Uncertainty principles compared for a quadratic-plus-quartic potential in three dimensions

(a) A particle in three dimensions has H = −∇² + V with V = r⁴/4 + 4r² (ħ²/2m = 1). E₀ is its lowest energy with angular momentum ℓ = 2. Find which inequalities for the kinetic energy T bound E₀, and how well.
(b) As in (a), with V = 9r⁴ + 4r².

Bounds are rounded outwards (lower ones down, upper ones up). Gaps and percentages come from the rounded numbers as printed.

(a) Writing ψ = r²Yf(r), with Y a spherical harmonic, makes f a radial function in 7 dimensions, with ∇²f = f″ + 6f′/r and weight r⁶.

The radial field r^q has divergence (q + 6)r^(q − 1), so Cauchy–Schwarz gives 4T⟨r^(2q)⟩ ≥ (q + 6)²⟨r^(q − 1)⟩². The power means ⟨r^k⟩^(1/k) grow with k.

Hardy, q = −1. T ≥ (25/4)⟨1/r²⟩, so H ≥ U = r⁴/4 + 4r² + 25/(4r²), and
  r²(U − 497/48) = r⁶/4 + 4r⁴ − 497r²/48 + 25/4 = (r² − 7/6)²(r²/4 + 55/12) + 5/432 ≥ 0
gives E₀ ≥ 497/48 > 10.354.

Coulomb, q = 0. With s = 1/⟨1/r⟩, T ≥ 9/s², while ⟨r⁴⟩ ≥ s⁴ and ⟨r²⟩ ≥ s². So ⟨H⟩ ≥ F = s⁴/4 + 4s² + 9/s², and
  s²(F − 25/2) = s⁶/4 + 4s⁴ − 25s²/2 + 9 = (1/4)s²(s² − 3/2)² + (19/4)(s² − 11/8)² + 5/256 ≥ 0
gives E₀ ≥ 25/2 = 12.5.

Heisenberg, q = 1. With s = √⟨r²⟩, T ≥ 49/(4s²), while ⟨r⁴⟩ ≥ s⁴ and ⟨r²⟩ = s². So ⟨H⟩ ≥ F = s⁴/4 + 4s² + 49/(4s²), and
  s²(F − 44/3) = s⁶/4 + 4s⁴ − 44s²/3 + 49/4 = (s² − 3/2)²(s²/4 + 3/4) + 4(s² − 13/8)² + s²/48 ≥ 0
gives E₀ ≥ 44/3 > 14.666.

Upper bound. The mean energy of any trial state is at least E₀. The state f = e^(−ar²/2) has ⟨rⁿ⁺²⟩/⟨rⁿ⟩ = (n + 7)/(2a), and kinetic energy 7a/2. So ⟨H⟩ = 7a/2 + 63/(16a²) + 14/a, which has a minimum near a = 2.24, and a = 9/4 gives E₀ ≤ 63/8 + 7/9 + 56/9 = 119/8 = 14.875.

So 14.666 ≤ E₀ ≤ 14.875, a gap of 1.4% of the height above the bottom of the well. Numerically (uncertified) E₀ ≈ 14.8706. On the same scale the lower bounds 10.354, 12.500 and 14.666 miss it by 30%, 16% and 1.4%, and the upper by 0.030%.

(b) Hardy, q = −1. T ≥ (25/4)⟨1/r²⟩, so H ≥ U = 9r⁴ + 4r² + 25/(4r²), and
  r²(U − 16) = 9r⁶ + 4r⁴ − 16r² + 25/4 = 9r²(r² − 2/3)² + 16(r² − 5/8)² ≥ 0
gives E₀ ≥ 16.

Coulomb, q = 0. With s = 1/⟨1/r⟩, T ≥ 9/s², while ⟨r⁴⟩ ≥ s⁴ and ⟨r²⟩ ≥ s². So ⟨H⟩ ≥ F = 9s⁴ + 4s² + 9/s², and
  s²(F − 20) = 9s⁶ + 4s⁴ − 20s² + 9 = 9s²(s² − 2/3)² + 16(s² − 3/4)² ≥ 0
gives E₀ ≥ 20.

Heisenberg, q = 1. With s = √⟨r²⟩, T ≥ 49/(4s²), while ⟨r⁴⟩ ≥ s⁴ and ⟨r²⟩ = s². So ⟨H⟩ ≥ F = 9s⁴ + 4s² + 49/(4s²), and
  s²(F − 97/4) = 9s⁶ + 4s⁴ − 97s²/4 + 49/4 = 9s²(s² − 5/6)² + 19(s² − 61/76)² + 3/304 ≥ 0
gives E₀ ≥ 97/4 = 24.25.

Upper bound. The state f = e^(−ar²/2) has ⟨rⁿ⁺²⟩/⟨rⁿ⟩ = (n + 7)/(2a), and kinetic energy 7a/2. So ⟨H⟩ = 7a/2 + 567/(4a²) + 14/a, which has a minimum near a = 4.63, and a = 9/2 gives E₀ ≤ 63/4 + 7 + 28/9 = 931/36 < 25.862.

A more flexible state does better. Take f = (1 + 2r²)φ with φ = e^(−3r²), so that f′/φ = −12r³ − 2r. Averaging over the normalized φ², ⟨rⁿ⁺²⟩/⟨rⁿ⟩ = (n + 7)/12, so ⟨r²⟩ = 7/12, ⟨r⁴⟩ = 7/16, ⟨r⁶⟩ = 77/192 and ⟨r⁸⟩ = 1001/2304. Then
  norm = ⟨4r⁴ + 4r² + 1⟩ = 7/4 + 7/3 + 1 = 61/12
  kinetic = ⟨144r⁶ + 48r⁴ + 4r²⟩ = 231/4 + 21 + 7/3 = 973/12
  potential = ⟨36r⁸ + 52r⁶ + 25r⁴ + 4r²⟩ = 1001/64 + 1001/48 + 175/16 + 7/3 = 3185/64
and E₀ ≤ (973/12 + 3185/64)/(61/12) = 25123/976 < 25.741.

So 24.250 ≤ E₀ ≤ 25.741, a gap of 5.8% of the height above the bottom of the well. Numerically (uncertified) E₀ ≈ 25.7220. On the same scale the lower bounds 16.000, 20.000 and 24.250 miss it by 38%, 22% and 5.7%, and the upper bounds 25.862 and 25.741 by 0.54% and 0.074%.